Stark shift of dichloro(methyl)germane at 50 kV/cm

Treat dichloro(methyl)germane (SMILES [CH3][GeH]([Cl])[Cl]) as a rigid rotor with principal axes a, b and c, ignoring nuclear spin. Its calculated dipole (B3LYP/def2-SVPD) is 2.82 D along the b axis and 0.49 D along the c axis. With no angular momentum about the field, a state is a function of the field's direction n = (x, y, z) in the frame (a, b, c). In GHz, with its rounded rotational constants, a coupling of 0.5034 per D·kV/cm and L = −i n×∇ on the unit sphere,

H = 3.51 L_x² + 2.08 L_y² + 1.49 L_z² − 71y − 12.3z.

Bound its lowest eigenvalue E, and how well 50 kV/cm orients the dipole. All claims are about this model, not about experiment.

Bounds, including derived ones and any figure marked "at least", are rounded outwards (lower ones down, upper ones up), and the field term's minimum is rounded down. Gaps and percentages come from the printed bounds.

The field term alone gives E ≥ −72.0576. To use the kinetic energy, take Barta's bound E ≥ min Hψ/ψ with ψ = exp(k·n). The linear part of this local energy is (5k_y − 71)y + (5.59k_z − 12.3)z, when k_x = 0, and the rest is −3.51(n×k)_x² − 2.08(n×k)_y² − 1.49(n×k)_z². Cancelling the linear part, with k ≈ (0, 14.2, 2.2), proves E ≥ −725, worse than before. The better choice k = (0, 2.98, 0.5) has

Hψ/ψ ≈ −56.1y − 9.505z − 13.752x² − 0.878y² + 10.46yz − 31.17z².

Add 32.15(x² + y² + z² − 1), which is zero, and complete the squares:

18.4x² + 31.27(y + 0.1672z − 0.897)² + 0.1052(z − 0.585)² − 57.346.

Done in exact fractions, this gives E ≥ −57.35.

From above, k = (0, 3.7, 0.6) has |⟨n⟩| = coth 2|k| − 1/(2|k|) = 0.866608, with |k| = 3.74833, and energy (0.866608/3.74833)(2.5·3.7² + 2.795·0.6² − 71·3.7 − 12.3·0.6). Hence E ≤ −54.29.

For a convergent ladder, keep the spherical harmonics up to J, and within the rest replace the field term by its minimum, about −72.0576. That lowers H and leaves only shell J + 1 coupled; higher shells lie above 1.49(J + 2)(J + 3) − 72.0576. At J = 0 the coupled levels solve E = −71²/[3(−67.06 − E)] − 12.3²/[3(−66.47 − E)], the rest of shell 1 lies at −68.49, and the bound is the least of all these.

J | lower | Ritz (upper) | gap/|E| | time
0 | −87 | 0 | 159% | 6 ms
1 | −80 | −39 | 75% | 6 ms
2 | −70 | −50 | 37% | 6 ms
3 | −59.6 | −53.6 | 11% | 7 ms
4 | −54.94 | −54.43 | 0.93% | 8 ms
5 | −54.585 | −54.550 | 0.064% | 10 ms
6 | −54.5655 | −54.5635 | 0.0037% | 10 ms
7 | −54.564532 | −54.564446 | 0.00016% | 20 ms
8 | −54.564499 | −54.564495 | 7.3×10⁻⁶% | 20 ms

So the exponentials miss E by 5.1% from below and 0.50% from above, and the ladder passes them at J = 4 and J = 4. Second-order perturbation theory, −(71²/5 + 12.3²/5.59)/3 = −345, is too low by at least 290. Harmonic libration about the field, with quanta 14.74 and 22.49, gives half their sum less 72.0576, or −53.44, too high by at least 1.1. Taken alone, the dipole along b gives [−53.677, −53.676] and the dipole along c gives [−5.5063, −5.5062]; their sum is too low by at least 4.6.

E is concave in the field, and its slope against the relative field is −√(71² + 12.3²)⟨cos⟩, for the angle between dipole and field. At 49.5 and 50.5 kV/cm it is at least −53.93744 and −55.19204, against at most −54.56449 midway. So (−53.93744 + 54.56449)/0.01 ≤ √(71² + 12.3²)⟨cos⟩ ≤ (−54.56449 + 55.19204)/0.01, and for dichloro(methyl)germane ⟨cos⟩ lies in [0.87020, 0.87091]. The last Ritz state has ⟨n⟩ = (0, 0.859, 0.144), uncertified, for a dipole along (0, 0.985, 0.171). The next eigenvalue of this H, 3.57 above E without a field, lies in [−39.73086, −39.73078] by the last row's matrices, which is 14.8336 to 14.8338 above it.

Gaps and ratios use the printed bounds unless stated. Intermediate decimals and uncertified values are each rounded from full precision. The comparisons with E use the table's best bounds, which are tighter than the worked exponentials'.